Three electrons in a quartic double well, in one dimension

Three electrons (ħ = m = 1) move in the continuum on the whole line, in the potential v(x) = 0.1x⁴ − 0.4x². They have the softened Coulomb repulsion w(r) = 1/√(r² + 1). E is the lowest doublet, and E′ the lowest quartet.

Bounds, including those on v, orbital energies and Onsager's cost, are rounded outwards (lower ones down, upper ones up). Tabulated gaps and the percentage recovered come from the printed numbers.

Cutting the line at ±5 with Neumann conditions can only lower E, and v ≥ 52.500 outside. With one, two or three electrons out there, their repulsion dropped and the rest bounded as below, the energy is at least 0.578 + 52.500 = 53.078, −0.024 + 2 × 52.500 = 104.976 or 3 × 52.500 = 157.500. So a lower bound for |x| < 5 holds on the whole line, up to 53.078.

Inside the cuts, orbitals 1 to 5 have energies of at least −0.024, 0.376, 1.256, 2.260, 3.417. Dropping w gives E ≥ −2 × 0.024 + 0.376 = 0.328.

Onsager: w is positive definite, so the three electrons with countercharges 1, 0.9 and 1 at −1.5, 0 and 1.5 have energy ≥ 0, self-terms included. In place of their repulsion, v gains w(|x + 1.5|) + 0.9w(|x|) + w(|x − 1.5|), at a cost of ½(3 + 1² + 0.9² + 1²)w(0) + 1.8w(1.5) + w(3) ≤ 4.220. The new levels inside the cuts give E ≥ 2 × 1.847 + 2.144 − 4.220 = 1.618, recovering 77% of w's effect (about 1.68).

A preliminary trial state gives E ≤ 2.01. Bazley's inequality w ≥ P[P(w + c)⁻¹P]⁻¹P − c holds for any projection P and shift c > 0. If P keeps the orbital products with energy under the cutoff 2.01 + 3c, all others stay at or above 2.01, and a finite matrix gives the bound. Projected singly, the pairs in the orbitals (1,1,2), even or odd under exchange, would trade means for harmonic means:
pair | number | ⟨w⟩ | 1/⟨1/(w + 0.15)⟩ − 0.15
(1,1) even | 1 | 0.678 | 0.611
(1,2) odd | 1.5 | 0.614 − 0.168 ≈ 0.446 | 0.414
(1,2) even | 0.5 | 0.614 + 0.168 ≈ 0.782 | 0.738
First order is about 0.328 + 0.678 + 1.5 × 0.446 + 0.5 × 0.782 ≈ 2.066. The cutoff 2.46 keeps seven doublets and gives 1.992. The best trial state's main configurations in the first eight orbitals have these uncertified weights.
orbitals | energy | in that matrix's lowest state | in the best trial state
(1,1,2) | −2 × 0.024 + 0.376 = 0.328 | 0.9671 | 0.9634
(1,2,3) | −0.024 + 0.376 + 1.256 = 1.608 | 0.0280 | 0.0298
(1,1,4) | −2 × 0.024 + 2.260 = 2.212 | 0.0049 | 0.0053
(2,3,3) | 0.376 + 2 × 1.256 = 2.888 | left out | 0.0008
(1,2,5) | −0.024 + 0.376 + 3.417 = 3.769 | left out | 0.0003
(1,3,4) | −0.024 + 1.256 + 2.260 = 3.492 | left out | 0.0002
all others | – | under 0.0005 | 0.0002

Rayleigh–Ritz with walls at ±5 gives upper bounds, and gaps are relative to w's effect, 1.68.
c | cutoff | Neumann states | lower | upper | gap | time
0.15 | 2.46 | 7 | 1.992 | 2.014 | 1.3% | 30 ms
0.7 | 4.11 | 19 | 2.0072 | 2.0102 | 0.18% | 30 ms
2 | 8.01 | 62 | 2.00902 | 2.00928 | 0.015% | 30 ms
5 | 17.01 | 271 | 2.0091968 | 2.0092054 | 0.00051% | 70 ms
So 2.0091968 ≤ E ≤ 2.0092054. Even without w, the enclosures of the orbital energies would leave a gap of 4.3×10⁻⁶. The trial state has ⟨Σw⟩ ≈ 1.63 and largest natural occupations 1.9871, 0.9996, 0.0126, 0.0007.

The same method encloses the other state.
state | bound without w (inside the cuts) | main orbitals and weight | lower | upper | minus E
lowest quartet | 1.608 | (1,2,3), 99% | 3.0405319 | 3.0405379 | [1.0313265, 1.0313411]

Other repulsions give:
w | E | E′ − E
0.1/√(r² + 1) | [0.50293, 0.50295] | [1.25220, 1.25223]
0.25/√(r² + 1) | [0.76029, 0.76030] | [1.21182, 1.21184]
0.5/√(r² + 1) | [1.18335, 1.18336] | [1.14789, 1.14791]
1.5/√(r² + 1) | [2.81097, 2.81099] | [0.92746, 0.92749]